Replacing an exponential by a rational function for a Gaussian well in three dimensions

(a) A particle in three dimensions has H = −∇² + V with V = r²/4 − 150e^(−r²) (ħ²/2m = 1). E₀ is its lowest energy with angular momentum ℓ = 1. Enclose E₀ using only rational arithmetic for the lower bound.
(b) As in (a), with ℓ = 3.

Bounds are rounded outwards (lower ones down, upper ones up). Gaps and percentages come from the rounded numbers as printed.

(a) Writing ψ = rYf(r), with Y a spherical harmonic, makes f a radial function in 5 dimensions, with ∇²f = f″ + 4f′/r and weight r⁴.

For real W(r), integrating ‖f′ + Wf‖² by parts gives H = A†A + U, with A = d/dr + W and U = V + div W − W², where div W = W′ + 4W/r (it is enough to treat f that vanish near r = 0). As A†A ≥ 0, E₀ ≥ inf U, and a number lies under U if the difference can be written with no negative term. Cutting the series of e^(r²) makes the well deeper, so V may be replaced by a rational function under it.

With V ≥ r²/4 − 150/(1 + r²) and W = 21r/(r² + 2),
  div W − W² = −42(9r² − 5)/(r² + 2)²
  (r² + 1)(r² + 2)²(U + 488/5) = r⁸/4 + 1977r⁶/20 − 38r⁴ + 69r²/5 + 2/5 = (r² − 1/2)²(r⁴/4 + 308r²/5 + 8/5) + 75r⁶/2 + 351r⁴/16 ≥ 0
so E₀ ≥ −488/5 = −97.6.

With V ≥ r²/4 − 150/(1 + r² + r⁴/2) and W = 23r/(r² + 2),
  div W − W² = −230(2r² − 1)/(r² + 2)²
  (r² + 2)²(r⁴ + 2r² + 2)(U + 189/2) = r¹⁰/4 + 96r⁸ + 221r⁶/2 + 337r⁴ − 146r² + 16 = (5329/16)(r² − 16/73)² + r¹⁰/4 + 96r⁸ + 221r⁶/2 + 63r⁴/16 ≥ 0
so E₀ ≥ −189/2 = −94.5.

With V ≥ r²/4 − 150/(1 + r² + r⁴/2 + r⁶/6) and W = 71r/(3(r² + 2)),
  div W − W² = −142(31r² − 15)/(9(r² + 2)²)
  (r² + 2)²(r⁶ + 3r⁴ + 6r² + 6)(U + 471/5) = r¹²/4 + 1919r¹⁰/20 + 15821r⁸/90 + 25567r⁶/30 + 12656r⁴/15 − 8806r²/15 + 404/5 = (r² − 1/4)²(r⁸/4 + 3843r⁶/40 + 128915r⁴/576 + 2848r²/3 + 6464/5) + 12673r⁶/1440 + 535073r⁴/46080 ≥ 0
so E₀ ≥ −471/5 = −94.2.

Upper bound. With the true V, f = e^(−ar²/2) has ⟨H⟩ = 5a/2 + 5/(8a) − 150(a/(a + 1))^(5/2), least near a = 10.4. For a = 21/2, E₀ ≤ 105/4 + 5/84 − 150(21/23)^(5/2) < −93.177.

So −94.200 ≤ E₀ ≤ −93.177, a gap of 3.9% of the kinetic energy (26.0). Numerically (uncertified) E₀ ≈ −93.2281. On the same scale the lower bounds −97.600, −94.500 and −94.200 miss it by 17%, 4.9% and 3.7%, and the upper by 0.20%.

(b) Writing ψ = r³Yf(r), with Y a spherical harmonic, makes f a radial function in 9 dimensions, with ∇²f = f″ + 8f′/r and weight r⁸.

For real W(r), integrating ‖f′ + Wf‖² by parts gives H = A†A + U, with A = d/dr + W and U = V + div W − W², where div W = W′ + 8W/r (it is enough to treat f that vanish near r = 0).

With V ≥ r²/4 − 150/(1 + r²) and W = 20r/(r² + 2),
  div W − W² = −20(13r² − 18)/(r² + 2)²
  (r² + 1)(r² + 2)²(U + 511/8) = r⁸/4 + 521r⁶/8 − 709r⁴/8 + 12r² + 31/2 = (r² − 5/6)²(r⁴/4 + 1573r²/24 + 327/16) + 473r²/864 + 251/192 ≥ 0
so E₀ ≥ −511/8 > −63.88.

With V ≥ r²/4 − 150/(1 + r² + r⁴/2) and W = 22r/(r² + 2),
  div W − W² = −66(5r² − 6)/(r² + 2)²
  (r² + 2)²(r⁴ + 2r² + 2)(U + 111/2) = r¹⁰/4 + 57r⁸ + 13r⁶/2 + 217r⁴ − 178r² + 36 = (r² − 2/5)²(r⁶/4 + 25r⁴/2 + 25r²/2 + 225) + 447r⁸/10 + 99r⁶/25 ≥ 0
so E₀ ≥ −111/2 = −55.5.

With V ≥ r²/4 − 150/(1 + r² + r⁴/2 + r⁶/6) and W = 68r/(3(r² + 2)),
  div W − W² = −68(47r² − 54)/(9(r² + 2)²)
  (r² + 2)²(r⁶ + 3r⁴ + 6r² + 6)(U + 653/12) = r¹²/4 + 337r¹⁰/6 + 1127r⁸/36 + 1651r⁶/3 + 2945r⁴/6 − 1994r²/3 + 154 = r²(r² − 1/3)²(r⁶/4 + 169r⁴/3 + 413r²/6 + 15929/27) + (70996/81)(r² − 5/12)² + 47r²/243 + 5339/2916 ≥ 0
so E₀ ≥ −653/12 > −54.42.

Upper bound. With the true V, f = e^(−ar²/2) has ⟨H⟩ = 9a/2 + 9/(8a) − 150(a/(a + 1))^(9/2), least near a = 9.25. For a = 9, E₀ ≤ 81/2 + 1/8 − 150(9/10)^(9/2) < −52.73.

So −54.42 ≤ E₀ ≤ −52.73, a gap of 4.1% of the kinetic energy (41.3). Numerically (uncertified) E₀ ≈ −52.932. On the same scale the lower bounds −63.88, −55.50 and −54.42 miss it by 27%, 6.2% and 3.6%, and the upper by 0.49%.